Ground-state bootstrap of two coupled Kerr oscillators with two-photon driving

Bosonic modes a and b have, with no cut-off on the number of quanta,
  H = a†²a² − a†a − 0.5(a†² + a²) + b†²b² − b†b − 0.5(b†² + b²) − (a†b + b†a).
Bound its lowest eigenvalue E₀ on both sides.

Bounds, including derived ones, are rounded outwards (lower ones down, upper ones up). Widths and growth factors come from the printed numbers, and keep two significant digits.

Means are taken in a ground state, averaged over (a, b) → (−a, −b), (a, b) → (b, a) and complex conjugation, so they are real. The equations of motion are
  [a, H] = 2a†a² − a† − a − b
  [b, H] = 2b†b² − a − b† − b
Stationarity, ⟨[O, H]⟩ = 0, gives
  O = a²: 4⟨a†a³⟩ − 2⟨a†a⟩ − 2⟨ab⟩ − 1 = 0
  O = ab: 2⟨a†a²b⟩ + 2⟨b†ab²⟩ − ⟨a²⟩ − 2⟨ab⟩ − 2⟨b†a⟩ − ⟨b²⟩ = 0
  O = b²: 4⟨b†b³⟩ − 2⟨ab⟩ − 2⟨b†b⟩ − 1 = 0
No operator lowers the ground energy, so ⟨O†[H, O]⟩ ≥ 0:
  O = a: −2⟨a†²a²⟩ + ⟨a²⟩ + ⟨a†a⟩ + ⟨b†a⟩ ≥ 0
  O = a†: 2⟨a†²a²⟩ − ⟨a²⟩ + 3⟨a†a⟩ − ⟨b†a⟩ − 1 ≥ 0
  O = a†a: 2⟨a²⟩ + ⟨b†a⟩ ≥ 0
  O = a†b: 2⟨a†²b†a²b⟩ − 2⟨a†b†²ab²⟩ + ⟨a†b†a²⟩ − ⟨b†a²b⟩ + ⟨a†ab²⟩ + 4⟨a†b†ab⟩ − ⟨b†²ab⟩ − 2⟨b†²b²⟩ + ⟨b†a⟩ + ⟨b²⟩ ≥ 0

By themselves, squares O†O with O above degree 2 add nothing, since their leading terms can't cancel. They count in the rows that impose both ⟨O†O⟩ ≥ 0 and ⟨O†[H, O]⟩ ≥ 0. The table has the least and greatest ⟨H⟩ that the constraints allow, for all O up to a degree, from exactly checked semidefinite duals. The width between them is relative to 0.589, the best upper bound's gain over the best coherent state, whose energy is about −4.5.

constraints | free moments | lower | upper | width | seconds
squares only | 15 | −5.243 | none | — | 0.04
both, degree 2 | 21 | −5.228 | −0.562 | 7.9 | 0.1
both, degree 3 | 44 | −5.138 | −3.364 | 3.0 | 0.3
both, degree 4 | 78 | −5.0887093 | −5.037 | 0.088 | 2
both, degree 5 | 125 | −5.088706568 | −5.0874 | 0.0022 | 11

A trial state with 30 oscillator states a mode gives E₀ ≤ −5.088706567. With constraints left out at degree 4, each bound's distance from the opposite end of the best interval, [−5.088706568, −5.088706567], grows by the factor in brackets:

restriction | lower | upper
O above degree 2 only annihilates | −5.167 (×29000) | −0.813 (×83)
O above degree 2 has at most one creation operator | −5.0954 (×2400) | −2.717 (×46)
no O above degree 2 mixes modes | −5.111 (×8200) | −2.386 (×52)
⟨O†[H, O]⟩ ≥ 0 only to degree 3, stationarity kept | −5.0887093 (×1.0) | −4.866 (×4.3)
⟨O†O⟩ only to degree 3 | −5.110 (×7800) | −4.863 (×4.4)

With ⟨H⟩ at most the trial state's energy, the constraints bound other means, beside uncertified values.

mean of | certified at degree 4 | an optimum with squares only
a†a | [1.71990, 1.71994] | 1.72
a†²a² | [2.16230, 2.16235] | 2.08
a†² + a² | [2.66138, 2.66142] | 2.65
a†b + b†a | [3.31210, 3.31216] | 3.31
a†b† + ab | [3.00617, 3.00622] | 2.99
a†b†ab | [2.78809, 2.78817] | 2.76

The best coherent state, rounded to a = 1.2 and b = 1.2, gives E₀ ≤ −4.492. The ratio ⟨a†²a²⟩/⟨a†a⟩² is in [0.7309, 0.7311], so the number distribution is narrower than Poisson's. The covariance of a†a and b†b is negative, in [−0.17011, −0.16988].